A particle in a polyomino of 14 squares

· A B · ·
C D E F ·
· G H I ·
J K L M N

A to N are unit squares. Bound the lowest eigenvalue λ of the continuum −∇² in the lettered region, with ψ = 0 on its walls. Where is the coarse lower bound's slack?

Bounds are rounded outwards (lower ones down, upper ones up). Gaps come from the printed bounds.

Enlarging the region lowers λ, so the enclosing 5×4 box gives λ ≥ π²(1/25 + 1/16) ≥ 1.011. Rounding it into a disc of the same area 14 also lowers it (Faber–Krahn), so λ ≥ 2.4048²π/14 ≥ 1.297. Along a wall-to-wall chord of length ℓ, the kinetic energy is at least π²/ℓ² per unit probability. Summed over the axis-parallel chords through a point, 1/ℓ² is 1/25 + 1/16 = 41/400 in K and L; 1/16 + 1/16 = 1/8 in D and E; 1/25 + 1/9 = 34/225 in M; 1/16 + 1/9 = 25/144 in F, G and H; 1/9 + 1/9 = 2/9 in I; 1/16 + 1/4 = 5/16 in A and B; and no less in C, J and N. So λ ≥ 41π²/400 ≥ 1.011.

The inscribed 3×3 rectangle DEFGHIKLM gives λ ≤ 2π²/9 ≤ 2.194. A better trial state mixes the normalized ground states of two rectangles, each extended by zero: u₁ on DEFGHIKLM (3×3, level 2.194) and u₂ on ABDEGHKL (2×4, level 3.085). Where they overlap, (∫uᵢuⱼ, ∫∇uᵢ·∇uⱼ) is (0.722, 1.24) for u₁u₂. These are rounded to the safe side, and ψ = 10u₁ + 3u₂ has ∫ψ² ≥ 152.32 and ∫|∇ψ|² ≤ 321.565, so λ ≤ 2.112.

Hersch's method gives each shared edge its own number p, and adds p∫ψ² over that edge to the energy on one side and −p∫ψ² on the other, which changes nothing in total. Each square then separates into intervals with these Robin coefficients at their ends (∞ at walls), and λ is at least the lowest square's level. The table gives each interval's two coefficients and its ground state, with rounded constants and coordinates measured within the square, and adds up the exact levels, each rounded down.

square | x ends: ground state | y ends: ground state | level ≥
A | (∞, −0.21): sin(1.42x) | (−1.08, ∞): sinh(0.494(1−y)) | 2.028 − 0.244 = 1.784
B | (0.21, ∞): sin(1.69(1−x)) | (−1.34, ∞): sinh(1.05(1−y)) | 2.870 − 1.093 = 1.777
C | (∞, −2.86): sinh(2.84x) | (∞, ∞): sin(πy) | −8.069 + 9.869 = 1.800
D | (2.86, −0.34): sin(0.905x + 0.31) | (0.14, 1.08): cos(0.977y − 0.14) | 0.818 + 0.955 = 1.773
E | (0.34, 1.05): cos(1.08x − 0.31) | (−0.21, 1.34): sin(0.781(1−y) + 0.53) | 1.161 + 0.609 = 1.770
F | (−1.05, ∞): sinh(0.389(1−x)) | (−0.25, ∞): sin(1.39(1−y)) | −0.152 + 1.941 = 1.789
G | (∞, −0.44): sin(1.23x) | (0.51, −0.14): cos(0.515y − 0.78) | 1.503 + 0.265 = 1.768
H | (0.44, 0.6): cos(0.975x − 0.42) | (0.73, 0.21): cos(0.906y − 0.68) | 0.951 + 0.820 = 1.771
I | (−0.6, ∞): sin(1.05(1−x)) | (0.48, 0.25): cos(0.823y − 0.53) | 1.108 + 0.677 = 1.785
J | (∞, −2.86): sinh(2.84x) | (∞, ∞): sin(πy) | −8.069 + 9.869 = 1.800
K | (2.86, −0.53): sin(0.672x + 0.23) | (∞, −0.51): sin(1.15y) | 0.452 + 1.333 = 1.785
L | (0.53, 0.57): cos(1.00x − 0.49) | (∞, −0.73): sin(0.876y) | 1.005 + 0.767 = 1.772
M | (−0.57, 2.86): sin(0.608(1−x) + 0.21) | (∞, −0.48): sin(1.19y) | 0.370 + 1.407 = 1.777
N | (−2.86, ∞): sinh(2.84(1−x)) | (∞, ∞): sin(πy) | −8.069 + 9.869 = 1.800

Hence λ ≥ 1.768, set by G. Subdividing tightens this. Each row below uses the optimal p on its grid for the lower bound, and Rayleigh–Ritz with piecewise biquadratic functions for the upper one. Graded parts grow as 1:3:5:… from both ends.

parts per side | numbers p | functions | lower | upper | gap/upper | time
1 | 18 | 37 | 1.774 | 1.886 | 5.9% | 5 ms
2 equal | 92 | 185 | 1.809 | 1.872 | 3.4% | 10 ms
4 equal | 408 | 817 | 1.836 | 1.866 | 1.6% | 30 ms
8 equal | 1712 | 3425 | 1.850 | 1.864 | 0.75% | 0.1 s
8 graded | 1712 | 3425 | 1.8563 | 1.8628 | 0.35% | 0.2 s
16 graded | 7008 | 14017 | 1.8606 | 1.8626 | 0.11% | 0.6 s

The certificate's 1.768 closes 83% of the gap between Faber–Krahn's 1.297 and the upper bound 1.8626.

With undivided squares, the best p makes all 14 levels equal, and their Lagrange multipliers act as probabilities. On the best trial state the 14 inequalities have a total slack of 1.8626 − 1.774 ≈ 0.089. The shares, uncertified, are:

square | multiplier | trial probability | slack
H | 28.1% | 29.6% | 1.2%
E | 19.8% | 19.1% | 35.6%
G | 10.6% | 11.1% | 4.0%
D | 11.3% | 10.2% | 25.4%
I | 8.6% | 8.8% | 1.3%
L | 7.1% | 7.9% | 0.2%
F | 3.8% | 3.8% | 5.1%
K | 2.9% | 3.0% | 8.6%
M | 2.8% | 2.8% | 7.7%
B | 2.4% | 1.9% | 5.2%
A | 2.0% | 1.6% | 1.3%
C | 0.4% | 0.2% | 2.3%
J | 0.1% | <0.1% | 1.1%
N | 0.1% | <0.1% | 1.0%